A Bose mixture of 3 + 3 particles with masses 1 and 2

In the 3D continuum (ħ = 1), 3 bosons A of mass 1 and 3 bosons B of mass 2 attract through −g/r, with g = 2 for AA, 1 for BB and 1 for AB. Bound the lowest energy E at zero total momentum.

Final and intermediate bounds are rounded outwards (lower ones down, upper ones up). Gaps come from the printed bounds.

1. Sharing the kinetic energy. Give like pairs k = (pᵢ − pⱼ)/2, and unlike ones, with i in A, k = xpᵢ − ypⱼ, where x + y = 1. Each k is conjugate to its pair's separation, so if the kinetic energy is Σ ak², H is a sum of hydrogen atoms, each at least −g²/(4a). Let S and S′ be each species' sum of p², and ±Q its total momentum. Then Σ k² is (3S − Q²)/4 over AA, (3S′ − Q²)/4 over BB, and 3x²S + 3y²S′ + 2xyQ² over AB. Matching the kinetic energy fixes the three a. The best x below comes from a scan.
x = 1/2: (5/12)(3S − Q²)/4 + (1/12)(3S′ − Q²)/4 + (1/4)(3S/4 + 3S′/4 + Q²/2) = S/2 + S′/4,
so E ≥ −(3·2²/(5/12) + 3·1²/(1/12) + 9·1²/(1/4))/4 = −25.2.
x = 2/3: (2/9)(3S − Q²)/4 + (2/9)(3S′ − Q²)/4 + (1/4)(4S/3 + S′/3 + 4Q²/9) = S/2 + S′/4,
so E ≥ −(3·2²/(2/9) + 3·1²/(2/9) + 9·1²/(1/4))/4 = −207/8 ≥ −25.88.
x = 0.57: (10253/30000)(3S − Q²)/4 + (4453/30000)(3S′ − Q²)/4 + (1/4)(0.9747S + 0.5547S′ + 0.4902Q²) = S/2 + S′/4,
so E ≥ −(3·2²/(10253/30000) + 3·1²/(4453/30000) + 9·1²/(1/4))/4 ≥ −22.84.

2. Local energy. For ψ > 0, E is at least the least Hψ/ψ (Barta). Take a product of e^(−cr) over pairs, with c = μg and μ the reduced mass. Every 1/r cancels, each pair leaves −c²/(2μ), and each angle leaves −w cos θ, with w the product of the corner's two c over its mass. Maximize each triangle's three angles together. With unit vectors eᵢ along the opposite sides, taken round the triangle, Σ wᵢ cos θᵢ = w₁w₂w₃(Σ 1/wᵢ² − |Σ eᵢ/wᵢ|²)/2. Drop the square, unless one 1/w outweighs the other two: then the maximum is on a line, the two larger w less the smallest. Here c = 1 for AA, 1 for BB and 2/3 for AB, and the pairs leave −3 − 3·(1/2) − 9·(1/3) = −15/2.
One triangle AAA: w = 1, 1, 1 give at most 3·1/2 = 1.5
Nine triangles AAB: w = 2/3, 2/3, 2/9 give at most 2/3 + 2/3 − 2/9 ≤ 1.112
Nine triangles ABB: w = 4/9, 1/3, 1/3 give at most ((4/9)·(1/3)/(1/3) + (4/9)·(1/3)/(1/3) + (1/3)·(1/3)/(4/9))/2 ≤ 0.5695
One triangle BBB: w = 1/2, 1/2, 1/2 give at most 3·(1/2)/2 = 0.75
So E ≥ −15/2 − 1.5 − 9·1.112 − 9·0.5695 − 0.75 ≥ −24.89.

3. Product states. Any state bounds E from above, by −V²/(4T) after the best dilation, where V is its attraction and T its kinetic energy less the centre of mass's. N particles of mass m add N(1/m − 1/9)⟨p²⟩/2 to T. Clouds from e^(−ar) and e^(−br) have ⟨1/r₁₂⟩ = ab(a² + 3ab + b²)/(a + b)³, which is 5a/8 at a = b. For e^(−ar²/2) and e^(−br²/2) it's 2√(ab/(π(a + b))). T is 4/3 of an A's ⟨p²⟩ plus 7/12 of a B's.
With A in e^(−4r) and B in e^(−5r), T = (4/3)·16 + (7/12)·25 = 431/12 and V = 6·5·4/8 + 3·5·5/8 + 9·4·5·(4² + 3·4·5 + 5²)/9³ ≥ 49.313. So E ≤ −49.313²/(4·(431/12)) ≤ −16.92.
With A in e^(−r²) and B in e^(−3r²/2), T = 1.5·((4/3)·2 + (7/12)·3) = 53/8 and V = (2/√π)(6·√1 + 3·√(3/2) + 9·√1.2) ≥ 22.040. So E ≤ −22.040²/(4·(53/8)) ≤ −18.33.

Result: −22.84 ≤ E ≤ −18.33. Relative to the trial state's total binding, 18.33, the gaps are 37.5% (shared kinetic energy at x = 1/2), 41.2% (shared kinetic energy at x = 2/3), 24.6% (shared kinetic energy at x = 0.57) and 35.8% (local energy). Alone, each species' energy is at least −N²(N − 1)mg²/16 (Hall–Post), or −9/2 − 9/4 in all, so mixing gains at least 11.58.

Second case. 3 bosons A of mass 1 and 3 bosons B of mass 2 attract through −g/r, with g = 3 for AA, 2 for BB and 1 for AB.

1. Sharing the kinetic energy.
x = 1/2: (5/12)(3S − Q²)/4 + (1/12)(3S′ − Q²)/4 + (1/4)(3S/4 + 3S′/4 + Q²/2) = S/2 + S′/4,
so E ≥ −(3·3²/(5/12) + 3·2²/(1/12) + 9·1²/(1/4))/4 = −61.2.
x = 2/3: (2/9)(3S − Q²)/4 + (2/9)(3S′ − Q²)/4 + (1/4)(4S/3 + S′/3 + 4Q²/9) = S/2 + S′/4,
so E ≥ −(3·3²/(2/9) + 3·2²/(2/9) + 9·1²/(1/4))/4 = −423/8 ≥ −52.88.
x = 0.6: (23/75)(3S − Q²)/4 + (13/75)(3S′ − Q²)/4 + (1/4)(1.08S + 0.48S′ + 0.48Q²) = S/2 + S′/4,
so E ≥ −(3·3²/(23/75) + 3·2²/(13/75) + 9·1²/(1/4))/4 ≥ −48.32.

2. Local energy. Here c = 3/2 for AA, 2 for BB and 2/3 for AB, and the pairs leave −3·(9/4) − 3·2 − 9·(1/3) = −63/4.
One triangle AAA: w = 9/4, 9/4, 9/4 give at most 3·(9/4)/2 = 3.375
Nine triangles AAB: w = 1, 1, 2/9 give at most 1 + 1 − 2/9 ≤ 1.778
Nine triangles ABB: w = 4/9, 2/3, 2/3 give at most ((2/3)·(2/3)/(4/9) + (2/3)·(4/9)/(2/3) + (2/3)·(4/9)/(2/3))/2 ≤ 0.9445
One triangle BBB: w = 2, 2, 2 give at most 3·2/2 = 3
So E ≥ −63/4 − 3.375 − 9·1.778 − 9·0.9445 − 3 ≥ −46.63.

3. Product states. T is 4/3 of an A's ⟨p²⟩ plus 7/12 of a B's.
With A in e^(−3r) and B in e^(−4r), T = (4/3)·9 + (7/12)·16 = 64/3 and V = 9·5·3/8 + 6·5·4/8 + 9·3·4·(3² + 3·3·4 + 4²)/7³ ≥ 51.081. So E ≤ −51.081²/(4·(64/3)) ≤ −30.57.
With A in e^(−3r²/2) and B in e^(−5r²/2), T = 1.5·((4/3)·3 + (7/12)·5) = 83/8 and V = (2/√π)(9·√(3/2) + 6·√(5/2) + 9·√(15/8)) ≥ 37.048. So E ≤ −37.048²/(4·(83/8)) ≤ −33.07.

Result: −46.63 ≤ E ≤ −33.07. Relative to the trial state's total binding, 33.07, the gaps are 85.1% (shared kinetic energy at x = 1/2), 59.9% (shared kinetic energy at x = 2/3), 46.1% (shared kinetic energy at x = 0.6) and 41.0% (local energy). Alone, each species' energy is at least −N²(N − 1)mg²/16 (Hall–Post), or −81/8 − 9 in all, so mixing gains at least 13.94.

Third case. 3 bosons A of mass 1 and 3 bosons B of mass 2 attract through −g/r, with g = 2 for AA, 3 for BB and 4 for AB.

1. Sharing the kinetic energy.
x = 1/2: (5/12)(3S − Q²)/4 + (1/12)(3S′ − Q²)/4 + (1/4)(3S/4 + 3S′/4 + Q²/2) = S/2 + S′/4,
so E ≥ −(3·2²/(5/12) + 3·3²/(1/12) + 9·4²/(1/4))/4 = −232.2.
x = 2/3: (2/9)(3S − Q²)/4 + (2/9)(3S′ − Q²)/4 + (1/4)(4S/3 + S′/3 + 4Q²/9) = S/2 + S′/4,
so E ≥ −(3·2²/(2/9) + 3·3²/(2/9) + 9·4²/(1/4))/4 = −1503/8 ≥ −187.9.

2. Local energy. Here c = 1 for AA, 3 for BB and 8/3 for AB, and the pairs leave −3 − 3·(9/2) − 9·(16/3) = −129/2.
One triangle AAA: w = 1, 1, 1 give at most 3·1/2 = 1.5
Nine triangles AAB: w = 8/3, 8/3, 32/9 give at most ((32/9)·(8/3)/(8/3) + (32/9)·(8/3)/(8/3) + (8/3)·(8/3)/(32/9))/2 ≤ 4.556
Nine triangles ABB: w = 64/9, 4, 4 give at most ((64/9)·4/4 + (64/9)·4/4 + 4·4/(64/9))/2 ≤ 8.237
One triangle BBB: w = 9/2, 9/2, 9/2 give at most 3·(9/2)/2 = 6.75
So E ≥ −129/2 − 1.5 − 9·4.556 − 9·8.237 − 6.75 ≥ −187.9.

3. Product states. T is 4/3 of an A's ⟨p²⟩ plus 7/12 of a B's.
With A in e^(−7r) and B in e^(−10r), T = (4/3)·49 + (7/12)·100 = 371/3 and V = 6·5·7/8 + 9·5·10/8 + 36·7·10·(7² + 3·7·10 + 10²)/17³ ≥ 266.64. So E ≤ −266.64²/(4·(371/3)) ≤ −143.7.
With A in e^(−3r²) and B in e^(−11r²/2), T = 1.5·((4/3)·6 + (7/12)·11) = 173/8 and V = (2/√π)(6·√3 + 9·√(11/2) + 36·√(66/17)) ≥ 115.58. So E ≤ −115.58²/(4·(173/8)) ≤ −154.4.

Result: −187.9 ≤ E ≤ −154.4. Relative to the trial state's total binding, 154.4, the gaps are 50.4% (shared kinetic energy at x = 1/2), 21.7% (shared kinetic energy at x = 2/3) and 21.7% (local energy). Alone, each species' energy is at least −N²(N − 1)mg²/16 (Hall–Post), or −9/2 − 81/4 in all, so mixing gains at least 129.6.